A two-dimensional donor with Rashba coupling, in a Zeeman field

In effective atomic units, H = ½p² + 2(σ_xp_y − σ_yp_x) − ½σ_z − 1/r, with Pauli matrices σ. Enclose E, the lowest level with J_z = L_z + σ_z/2 = 1/2, in the 2D continuum.

Bounds, including intermediate ones, are rounded outwards (lower ones down, upper ones up), and each ε up to which W ≥ 0 is proved is rounded down. Gaps and percentages come from the printed numbers.

Without the attraction, H₀ has the lowest band ½p² − √((2p_y)² + (2p_x)² + 0.5²). At its minimum the spin makes an angle with the field whose cosine is 0.125, and the energy is E₀ = −2²/2 − 0.5²/8 = −65/32.

Absorbing the coupling into a matrix gauge field costs at most (4 + 4)/2, so the diamagnetic inequality gives E ≥ −2 − 4 − 0.5 = −6.5. Giving 0.25p² to the attraction puts its lowest level in this sector, n = 1/2, at −2/0.5. Then the band of H₀ − 0.25p² starts at −2²/1 − 0.5·0.5²/8 = −257/64. Together, E ≥ −8.016. From above, the trial function e^(−λr) with n, m, spin = 1/2, 0, ↑ has ⟨H⟩ = 0.5λ² − 2λ − 0.5, and λ = 2 gives E ≤ −2.5.

To prove E ≥ ε, show that H − ε has no negative eigenvalue. For a share t of the kinetic energy, write H − ε = [t(p² + λ²)/2 − 1/r] + W. The bracket is diagonal in the Sturmians, which are Coulomb functions with the common exponent λ and ⟨1/r⟩ = 1. Its entries are tλn − 1, with n = radial nodes + |m| + ½, so only the first few are negative. If W ≥ 0, then W ≥ WP(PWP)⁻¹PW for any projector P (Aronszajn), and with P on a few Sturmians that leaves a finite matrix. For one function φ, with w = ⟨s, Wφ⟩ on each Sturmian s, the determinant changes sign, so that one negative eigenvalue is lifted, if ⟨φ, Wφ⟩ + Σw²/(tλn − 1) < 0. Sturmians left out of a table have w = 0.

Take t = 0.4, λ = 3.5 and ε = −5.81. Then the band of H₀ − 0.2p² starts at −2²/1.2 − 0.6·0.5²/8 ≥ −3.35209. That is at least ε + tλ²/2 = −3.36, so W ≥ 0. For the single Sturmian φ with n, m, spin = 1/2, 0, ↑,
  Wφ = [1.05/r − 0.315 + 2(σ_xp_y − σ_yp_x) − ½σ_z]φ.
The table has each operator's element between s and φ at λ = 1. By scaling, w is their sum with the weights −0.315/3.5 = −0.09, 2 and −0.5/3.5 ≈ −0.14286, plus 1.05 for s = φ.
s (n, m, spin) | overlap | σ_xp_y − σ_yp_x | σ_z | w | tλn − 1 | w²/(tλn − 1)
1/2, 0, ↑ | 1/2 | 0 | 1/2 | 0.9336 | −0.3 | −2.905
3/2, 0, ↑ | −1/2 | 0 | −1/2 | 0.1164 | 1.1 | 0.01232
3/2, 1, ↓ | 0 | √2/2 | 0 | 1.414 | 1.1 | 1.818
The last column and ⟨φ, Wφ⟩ = 0.9336 add up to −0.14 < 0. That lifts the bracket's only negative entry, so E ≥ −5.81.

A mixture φ = Σ c·s does better, at t = 0.4, λ = 3 and ε = −5.27. Then the band of H₀ − 0.2p² starts at −2²/1.2 − 0.6·0.5²/8 ≥ −3.35209. That covers ε + tλ²/2 = −3.47. With ⟨X⟩ for ⟨s, Xφ⟩ at λ = 3,
  w = ⟨s, Wφ⟩ = 1.8·n·c + 0.77⟨1⟩ + 2⟨σ_xp_y − σ_yp_x⟩ − 0.5⟨σ_z⟩.
s (n, m, spin) | c | ⟨1⟩ | ⟨σ_xp_y − σ_yp_x⟩ | ⟨σ_z⟩ | w | tλn − 1 | w²/(tλn − 1)
1/2, 0, ↑ | 20 | 3.333 | −4.950 | 3.333 | 9.000 | −0.4 | −202.5
3/2, 0, ↑ | 0 | −3.000 | 0 | −3.000 | −0.8100 | 0.8 | 0.82
3/2, 1, ↓ | −7 | −3.5000 | 14.849 | 3.5000 | 6.353 | 0.8 | 50.45
5/2, 0, ↑ | −1 | −0.8333 | 4.950 | −0.8333 | 5.175 | 2 | 13.39
5/2, 1, ↓ | 0 | 2.021 | 0 | −2.021 | 2.567 | 2 | 3.295
7/2, 0, ↑ | 0 | 0.5000 | 0 | 0.5000 | 0.1350 | 3.2 | 0.0057
7/2, 1, ↓ | 0 | 0 | −1.732 | 0 | −3.464 | 3.2 | 3.750
Here Σ cw = 130.4 and the last column sums to −130.8. Their total is negative, so E ≥ −5.27.

Now P takes all Sturmians with n ≤ N. The upper bound is Rayleigh–Ritz's in the same shells, with its own λ, and both are checked in interval arithmetic.
N | functions | λ | t | lower | upper | gap/binding | seconds, given λ
1/2 | 1 | 3.5 | 0.394 | −5.76 | −2.5 | 1.0 | 0.01
3/2 | 3 | 3 | 0.416 | −5.321 | −5.00 | 0.10 | 0.01
5/2 | 5 | 3.5 | 0.35 | −5.243 | −5.187 | 0.018 | 0.009
9/2 | 9 | 3.5 | 0.348 | −5.22733 | −5.22624 | 3.4e-4 | 0.01
13/2 | 13 | 3 | 0.407 | −5.2270206 | −5.227001 | 6.1e-6 | 0.01
19/2 | 19 | 3 | 0.4 | −5.227015048 | −5.227014992 | 1.8e-8 | 0.009
The binding energy obeys 3.195764992 ≤ E₀ − E ≤ 3.195765048, and relative gaps use its lower end. The earlier lower bounds fall short of the best upper one by 40% (diamagnetic inequality), 87% (shared kinetic energy), 18% (one-function projection) and 1.3% (mixture).

Perturbation theory from −2 adds −0.5 at first order, and −4 (|m| = 1) at second order. Its total, −6.50, is below the best lower bound by 40% of the binding energy.

At N = 9/2 and λ = 3.5, a small t leaves more Sturmians with tλn < 1, and a large t makes W ≥ 0 fail sooner:
t | 1/(tλ) | W ≥ 0 is proved up to ε = | lower
0.03 | 9.52 | −2.276 | none found
0.09 | 3.17 | −2.778 | −5.240
0.2 | 1.43 | −3.750 | −5.2293
0.348 | 0.821 | −5.220 | −5.22733
0.67 | 0.426 | −10.175 | −10.18

The best Ritz function's moments (uncertified), with the first trial's in brackets, are ⟨1/r⟩ ≈ 4.91 (4.00), ⟨r⟩ ≈ 0.382 (0.500), ⟨σ_xp_y − σ_yp_x⟩ ≈ −2.56 (0) and ⟨σ_z⟩ ≈ 0.418 (1.00). The weights of abs(m) = 0 and 1 are 0.7088 and 0.2912.

Varying a factor on the coupling:
factor | E₀ | binding at least | at most
0.3 | −0.5 | 2.2632 | 2.2633
0.7 | −1.044 | 2.8403 | 2.8405
1 | −65/32 | 3.1957 | 3.1958
1.4 | −3.936 | 3.6721 | 3.6722

The sector's lowest level of H + gσ_z is concave in g, and its slope is the mean ⟨σ_z⟩. So the chords between lower bounds at ±g and E ≤ −5.227014992 enclose that mean.
g | lower at g | lower at −g | mean ≥ | ≤
0.1 | −5.186065346 | −5.269573149 | 0.409 | 0.426
0.01 | −5.222847097 | −5.231199083 | 0.4167 | 0.4185
0.002 | −5.226180170 | −5.227850569 | 0.41741 | 0.41779